Weighted clusters for the spin-1/2 Heisenberg model on a four-coordinated trigonal net, J = (1, −0.2, 0.2)

Spins 1/2 sit on an infinite four-coordinated trigonal net. Its 3D cell has six sites (A1 to A6), and A2(1,0,0) is A2 shifted by (1,0,0) cells. Each cell's twelve bonds form three symmetry classes:
class 1, J₁ = 1: A1–A2(1,0,0), A3–A6, A4–A5(−1,0,0) (making dimers)
class 2, J₂ = −0.2: A1–A2, A3–A6(−1,0,0), A4–A5 (making dimers)
class 3, J₃ = 0.2: A1–A4, A1–A6(0,−1,0), A2–A3, A2–A5(0,−1,1), A3–A4(0,0,1), A5–A6 (making hexagons)
H = Σ J Sᵢ·Sⱼ counts each bond once, with ħ = 1. Bound the ground-state energy per site, e.

Bounds are rounded outwards (lower ones down, upper ones up). Unless stated otherwise, gaps and percentages come from the printed numbers.

Let c₁, c₂, c₃ be the means of ⟨S·S⟩ over each class. Then e = 0.5 c₁ − 0.1 c₂ + 0.2 c₃. Adding angular momenta shows c₁ ≥ −3/4 on a bond, −c₂ ≥ −1/4 on a bond and c₁ + c₃ ≥ −1 on a two-arm star (A1, A4, A2(1,0,0)). Multiplying by 0.3, 0.1 and 0.2 and summing gives e ≥ −0.4500.

Any state bounds e from above. These repeat a unit along the given cell vectors, perhaps with commuting or disjoint gates on top, so that interval arithmetic can evaluate them on the infinite lattice.
optimized unit | repeated by | e ≤
twelve unentangled spins | (1,0,1) (1,−1,0) (0,1,−1) | −0.2 + 10⁻⁶
twelve spins with 24 commuting gates exp(−iθSᶻSᶻ), one a bond, in local axes | (1,0,1) (1,−1,0) (0,1,−1) | −0.375 + 10⁻⁶
one 12-site cluster | (1,0,1) (1,−1,0) (0,1,−1) | −0.3772
one 12-site cluster joined by three 4-site gates | (1,0,1) (1,−1,0) (0,1,−1) | −0.3772

For Anderson's cluster bound, spread one cell's total couplings, 3 for c₁, −0.6 for c₂ and 1.2 for c₃, over the matching terms in a cluster, to make an operator W. Averaged over its symmetry copies, ⟨W⟩ = 6e in the ground state, so e ≥ λ/6 for its lowest eigenvalue λ. The weights can be tuned, and other terms added with weights that cancel over equivalent places, since neither changes that average. These are six of 50 clusters tried with tuned weights, each the best trade-off of bound and simplicity in its size range, except V, picked as a weaker contrast:
I, A1 with its four neighbours and two further sites: A1, A2, A2(1,0,0), A4, A6(0,−1,0), A3(0,−1,0), A5(−1,0,0)
II, A1 with its four neighbours and four further sites: A1, A2, A2(1,0,0), A1(−1,0,0), A1(1,0,0), A4, A6(0,−1,0), A3(0,−1,0), A5(−1,0,0)
III, A1 with its four neighbours and six further sites: A1, A2, A2(1,0,0), A1(−1,0,0), A1(1,0,0), A4, A6(0,−1,0), A3, A5(0,−1,1), A3(0,−1,0), A5(−1,0,0)
IV, A1 with its four neighbours and eight further sites: A1, A2, A2(1,0,0), A1(−1,0,0), A1(1,0,0), A4, A6(0,−1,0), A3, A5(0,−1,1), A3(0,−1,0), A5(−1,0,0), A3(1,0,0), A5(1,−1,1)
V, a class-2 bond with its six neighbours and five further sites: A1, A2, A1(−1,0,0), A4, A6(0,−1,0), A2(1,0,0), A3, A5(0,−1,1), A2(−1,0,0), A3(0,−1,0), A5(−1,0,0), A6(−1,0,0), A4(0,−1,1)
VI, a class-2 bond with its six neighbours and eight further sites: A1, A2, A1(−1,0,0), A2(1,0,0), A1(1,0,0), A2(−1,0,0), A1(−2,0,0), A2(2,0,0), A3, A4, A6(0,−1,0), A5(0,−1,1), A6, A3(0,−1,0), A5(−1,0,0), A4(1,−1,1)

The table has certified lower bounds on e, with the number of free weights in brackets. The gap is from a row's best bound to the best trial state's energy, relative to that energy's magnitude, 0.3772.
cluster | sites | bonds by class | equal weights | tuned weights | added pair terms | added four-site terms | gap | seconds
I | 7 | 3+1+2 | −0.3963 | −0.3894 (1) | −0.3892 (2) | none free | 3.2% | <0.1
II | 9 | 4+2+2 | −0.3980 | −0.3874 (3) | −0.3872 (7) | none free | 2.7% | 0.1
III | 11 | 4+2+4 | −0.3959 | −0.3871 (4) | −0.3867 (14) | −0.3867 (65) | 2.5% | 2
IV | 13 | 4+2+6 | −0.3984 | −0.3850 (5) | −0.3827 (22) | not run | 1.5% | 2
V | 13 | 4+4+6 | −0.4006 | −0.3878 (6) | −0.3866 (23) | not run | 2.5% | 2
VI | 16 | 8+3+4 | −0.3971 | −0.3866 (3) | −0.3864 (14) | not run | 2.4% | 18
On IV, tuned weights close 63% of the gap from −0.3984 and added pair terms 11%. The 13 sites of IV beat the 16 of VI by 0.0037.

Number the sites of IV from 1 to 13. Each row's terms share its weight evenly.
for | terms | equal weight | mean in a ground state of that W | tuned weight
c₁ | 1–3 | 0.75 | −0.638 | 2.5
c₁ | 2–4 | 0.75 | −0.692 | 0.2
c₁ | 6–11, 7–10 | 1.5 | −0.745 | 0.3
c₂ | 1–2 | −0.3 | 0.096 | −0.5
c₂ | 3–5 | −0.3 | 0.195 | −0.1
c₃ | 1–6, 1–7 | 0.4 | −0.062 | 0.8
c₃ | 2–8, 2–9 | 0.4 | −0.170 | 0
c₃ | 3–12, 3–13 | 0.4 | −0.237 | 0.4
Equal weights let c₁ be −0.745 on 6–11 but −0.638 on the equivalent 1–3. Tuning gives these two terms the weights 0.15 and 2.5, and both means become −0.725 in a mixture of the tuned W's lowest states. For total Sᶻ = 1/2, 3/2, 5/2, 7/2, 9/2, W's lowest levels are −2.3104, −2.3104, −2.3022, −2.1580, −2.0003, and no other sector goes below the least of them. With these rounded weights, interval Cholesky factorization proves W ≥ −2.3104, so e ≥ −0.3851. The table's −0.3850 comes from a separate certificate, with the weights tuned to seven decimals.

That optimum still tells apart operators that the lattice makes equivalent. Added terms equalize the sets (a) and (b) in turn, each the best of up to four tried, using six of the 17 further free weights.
set | added terms | mean just before its turn | weight
(a) | S·S on 1–8, 1–9 | −0.048 | 0.01
(a) | S·S on 2–6, 2–7 | −0.057 | 0.03
(a) | S·S on 4–10, 4–11 | −0.056 | 0.01
(a) | S·S on 5–12, 5–13 | −0.483 | −0.04
(a) | S·S on 8–11, 9–10 | −0.066 | −0.01
(b) | S·S on 6–7 | 0.044 | −0.02
(b) | S·S on 8–9 | 0.250 | 0
(b) | S·S on 12–13 | 0.250 | 0.02
The eight earlier weights are now 2.53, 0.14, 0.33, −0.3, −0.3, 0.63, 0, 0.57. With this rounding, W ≥ −2.2972, so e ≥ −0.3829, a gain of 0.0022. With unrounded weights, the two steps bring 72% and 28% of the gain. The table's −0.3827 comes from a separate certificate, with all 22 free weights tuned to seven decimals.

The best lower bound is the table's entry for IV with added pair terms, whose certificate isn't printed. So −0.3827 ≤ e ≤ −0.3772, which is 0.1772 to 0.1827 below the unentangled state's −0.2. Quantum Monte Carlo on 768 sites at temperature 1/40 gives an uncertified −0.3808 ± 0.0001, 35% of the way from the lower bound to the upper.
uncertified mean | optimum of cluster IV | best trial state | difference × coefficient in e
c₁ | −0.7292 | −0.7455 | −0.0082
c₂ | 0.0531 | 0.0175 | 0.0036
c₃ | −0.0639 | −0.0135 | 0.0101
The last column adds up to 0.0055, which is cluster IV's gap.

Retuning cluster IV, without added terms, at other values of J₂ gives these bounds, beside its uncertified means:
J₂ | e ≥ | c₁ | c₂ | c₃
−0.8 | −0.4202 | −0.66 | 0.15 | −0.15
−0.6 | −0.4058 | −0.68 | 0.13 | −0.13
−0.4 | −0.3939 | −0.70 | 0.10 | −0.10
0 | −0.3804 | −0.74 | 0.001 | −0.06
0.2 | −0.3849 | −0.72 | −0.08 | −0.08
0.6 | −0.4184 | −0.62 | −0.27 | −0.14
Used as a trial state at another J₂, the original ground state has energy e + (0.5 c₂)(J₂ + 0.2), which can't be below that row's bound. Since e ≤ −0.3772, J₂ = 0 gives c₂ ≥ (−0.3804 + 0.3772)/0.1 ≥ −0.032 and J₂ = −0.6 gives c₂ ≤ (−0.4058 + 0.3772)/(−0.2) ≤ 0.143.